Klein–Gordon levels of a spinless particle in the Pöschl–Teller well, from both sides

In the continuum in three dimensions (ħ = c = 1, unit mass), (E − V)²ψ = (1 − ∇²)ψ with V = −2.4 sech²(0.5r). Bound the lowest positive E for ℓ = 1 and ℓ = 2. Errors are relative to the binding energy 1 − E.

Bounds are rounded outwards (lower ones down, upper ones up). Errors come from the printed numbers.

In each sector, and for any φ(r), completing a square gives 1 − ∇² ≥ M = 1 + φ′ + (2ℓ + 2)φ/r − φ². A solution needs (E − V)² ≥ M somewhere, and V ≤ 0, so E ≥ inf L with L = V + √M. From above, a trial energy E < 1 is at or above the level once ⟨(E − V)²⟩ ≥ 1 + ⟨p²⟩ in some state, so any reduced radial function u gives E ≤ ⟨V⟩ + √(1 + ⟨p²⟩ − ⟨V²⟩ + ⟨V⟩²). From a simple start, and with coefficients from convex optimization, each step adds the term that does best and can be rounded and proved in interval arithmetic, with near ties going to the shorter formula. A few of the others, picked by rank, are compared with it, using unrounded and uncertified optima. The tables give L at a few radii, the lower bound's error, and the time to round and prove it. Errors are measured from the middle of a validated node count's interval.

Take ℓ = 1.
1. With φ = 0.99, M = 3.96/r + 0.0199 and L ≥ 0.103, tightest at r ≈ 1.1.
2. Adding r/(4 + r²) removes 84% of the error. That gain would be 96% as large with r e^(−0.5r) and 18% with 1/(0.2 + r). The constant drops out. With φ = 5.8r/(4 + r²), M = 1 + 29/(4 + r²) − 45.24r²/(4 + r²)² and L ≥ 0.309, tightest at r ≈ 1.5.
3. Adding r/(25 + r²) removes 72% of the error. That gain would be 97% as large with r/√(4 + r²) and under 1% with r e^(−5r). With φ = 4.7r/(4 + r²) + 5.09r/(25 + r²), M = 1 + 23.5/(4 + r²) + 25.45/(25 + r²) − 31.49r²/(4 + r²)² − 47.846r²/((25 + r²)(4 + r²)) − 36.0881r²/(25 + r²)² and L ≥ 0.338, tightest at r ≈ 1.4 and 3.9.
4. Adding r/√(1 + r²) removes 70% of the error. That gain would be 86% as large with r/(1 + r²) and 1.6% with r e^(−5r). With φ = 5.7r/(4 + r²) + 6.45r/(25 + r²) − 0.375r/√(1 + r²), φ′ + 4φ/r = 5.7(20 + 3r²)/(4 + r²)² + 6.45(125 + 3r²)/(25 + r²)² − 0.375(5 + 4r²)/(1 + r²)^(3/2) and L ≥ 0.3459, tightest at r ≈ 0 and 1.5.
A node count gives 0.349255 < E < 0.349256.
step | L(0.5) | L(0.93) | L(1.4) | L(2.1) | L(3) | error | time
1 | 0.562 | 0.121 | 0.164 | 0.447 | 0.724 | 38% | 30 ms
2 | 0.427 | 0.356 | 0.312 | 0.343 | 0.473 | 6.2% | 50 ms
3 | 0.385 | 0.352 | 0.339 | 0.355 | 0.356 | 1.7% | 0.1 s
4 | 0.3541 | 0.3523 | 0.3462 | 0.3500 | 0.3474 | 0.52% | 0.2 s
u = r² e^(−1.4r) has ⟨p²⟩ = 1.96, ⟨V⟩ ≈ −1.2627 and ⟨V²⟩ ≈ 1.8987, so the root is about 1.6296 and E ≤ 0.367 (2.7%). u = r² e^(−1.67√(r² + 1)) has ⟨p²⟩ ≈ 1.936769, ⟨V⟩ ≈ −1.287020 and ⟨V²⟩ ≈ 1.912958, so the root is about 1.637141 and E ≤ 0.35013 (0.13%). The Schrödinger level, near 0.6109 with its rest mass, is too high by about 40%.

Take ℓ = 2.
1. With φ = 0.9, M = 5.4/r + 0.19 and L ≥ 0.435, tightest at r ≈ 1.2 and ∞.
2. Adding r/(4 + r²) removes 91% of the error. That gain would be about as large with r e^(−0.5r). The constant drops out. With φ = 6.2r/(4 + r²), M = 1 + 43.4/(4 + r²) − 50.84r²/(4 + r²)² and L ≥ 0.793, tightest at r ≈ 1.9.
3. Adding r/(25 + r²) removes 66% of the error. That gain would be 93% as large with r e^(−0.2r). With φ = 5.3r/(4 + r²) + 3.6r/(25 + r²), M = 1 + 37.1/(4 + r²) + 25.2/(25 + r²) − 38.69r²/(4 + r²)² − 38.16r²/((25 + r²)(4 + r²)) − 20.16r²/(25 + r²)² and L ≥ 0.815, tightest at r ≈ 1.7 and 5.1.
A node count gives 0.82626 < E < 0.82627.
step | L(0.8) | L(1.3) | L(2) | L(2.9) | L(5) | error | time
1 | 0.581 | 0.469 | 0.692 | 0.958 | 1.063 | 225% | 20 ms
2 | 0.920 | 0.828 | 0.794 | 0.837 | 0.929 | 19% | 50 ms
3 | 0.880 | 0.828 | 0.818 | 0.831 | 0.816 | 6.5% | 90 ms
u = r³ e^(−1.5r) has ⟨p²⟩ = 9/4 = 2.25, ⟨V⟩ ≈ −0.90003 and ⟨V²⟩ ≈ 1.06122, so the root is about 1.73171 and E ≤ 0.8317 (3.1%). u = r³ e^(−1.63√(r² + 0.64)) has ⟨p²⟩ ≈ 2.27452, ⟨V⟩ ≈ −0.91642 and ⟨V²⟩ ≈ 1.07079, so the root is about 1.74458 and E ≤ 0.8282 (1.1%).

Without the node counts, the best bounds above put the step from one of these levels to the next between 0.464 and 0.483.